Saturation field of competing exchange on a modulated diamond lattice, J = (−1, 0.5, 0.4, 0.6)

Spins 1/2 sit on an infinite diamond lattice with a periodic pattern of couplings. Its 3D cell has eight sites (A1, A2, B1, B2, C1, C2, D1, D2), and B2(0,1,0) is B2 shifted by (0,1,0) cells. Each cell's 16 bonds form four symmetry classes:
class 1, J₁ = −1: A1–B1, A1–B2, A2–B1, A2–B2(0,1,0) (making chains)
class 2, J₂ = 0.5: C1–D1, C1–D2(0,1,−1), C2–D1(0,−1,1), C2–D2(1,0,0) (making chains)
class 3, J₃ = 0.4: A1–D1(−1,0,0), A1–D2, A2–D1, A2–D2(1,1,0) (making chains)
class 4, J₄ = 0.6: B1–C1(0,0,1), B1–C2, B2–C1, B2–C2(−1,0,−1) (making chains)
H = Σ J Sᵢ·Sⱼ − h Σ Sᶻᵢ counts each bond once, with ħ = 1. Bound h*, the least h at which the fully polarized state is a ground state.

Bounds are rounded outwards (lower ones down, upper ones up). Gaps come from the printed bounds.

Let p₁, p₂, p₃, p₄ average the singlet projector Π = 1/4 − S·S by class, and n average ν = 1/2 − Sᶻ. A cell's energy exceeds the polarized state's by 4p₁ − 2p₂ − 1.6 p₃ − 2.4 p₄ + 8hn. Since 0 ≤ Πᵢⱼ ≤ νᵢ + νⱼ, and the antiferromagnetic couplings sum to 0.8 at A1, 1.2 at B1, 2.2 at C1 and 1.8 at D1, h* ≤ 2.2.

Give a magnon, or one flipped spin, the amplitudes u = 0, 0, −1, −1, 3, 3, −2, −2 on A1, A2, B1, B2, C1, C2, D1, D2 in every cell. A bond's Π is then (Δu)²/2, and by class Σ(Δu)² is 4 × 1² = 4, 4 × 5² = 100, 4 × 2² = 16 and 4 × 4² = 64. So h* ≥ (−4 + 0.5 × 100 + 0.4 × 16 + 0.6 × 64)/(2 × 28) = 227/140 > 1.621.

This optimized state lies below the polarized one for h under its entry, by interval arithmetic.
state | h* ≥
one magnon, with Bloch phases (0°, 0°, 0°) per cell | 1.623
A search for compact bound states of two, three or four magnons found none that beats one magnon.

Spread the coefficients of 4p₁ − 2p₂ − 1.6 p₃ − 2.4 p₄ + 8hn over a cluster to make an operator W, perhaps with added terms whose weights cancel over equivalent places. If W ≥ 0, then summing its symmetry copies shows that no state lies below the polarized one, so h* ≤ h. Here are two of 34 clusters tried with tuned weights, each the best trade-off of bound and simplicity in its size range:
I, a hexagon with two of its twelve neighbours: A1, B1, C2, D1(0,−1,1), C1(0,−1,1), D2, A2(0,−1,1), B1(0,−1,0)
II, a hexagon with three of its twelve neighbours: A1, B1, C2, D1(0,−1,1), C1(0,−1,1), D2, A2(0,−1,1), B1(0,−1,0), B2
The table has the best h at which a search by Newton's method certified each, to 0.001, with the number of free weights in brackets.
cluster | sites | equal weights | tuned weights | added pair terms | added three-site terms | gap relative to 1.623 | seconds
I | 8 | 1.857 | 1.628 (8) | 1.628 (24) | 1.628 (60) | 0.31% | 1
II | 9 | 2.003 | 1.628 (10) | 1.625 (32) | 1.625 (87) | 0.12% | 3

At h = 1.63, number the sites of I from 1 to 8 and share out these weights evenly:
Π, class 1, total 4: 4 over 1–2
Π, class 2, total −2: −0.667 over 3–4; −0.667 over 4–5; −0.666 over 5–6
Π, class 3, total −1.6: −1.6 over 1–6; 0 over 4–7
Π, class 4, total −2.4: −2.4 over 2–3; 0 over 5–8
ν, A sites, total 3.26: 3.257 over 1; 0.003 over 7
ν, B sites, total 3.26: 3.257 over 2; 0.003 over 8
ν, C sites, total 3.26: 2.166 over 3; 1.094 over 5
ν, D sites, total 3.26: 1.57 over 4; 1.69 over 6
With 1 to 6 flipped spins, W's lowest levels are 0.0023, 0.0053, 0.0083, 0.13, 1.3, 3.7, and no other sector of flipped spins goes below the least of them. Interval Cholesky factorization proves W ≥ 0.0022 outside the polarized state, where it vanishes, so h* ≤ 1.63. The table's 1.628 comes from a separate certificate at that h, with the weights tuned to seven decimals.

The best upper bound is the table's entry for II with added pair terms, whose certificate isn't printed. So 1.623 ≤ h* ≤ 1.625. The two sides are only 0.002 apart.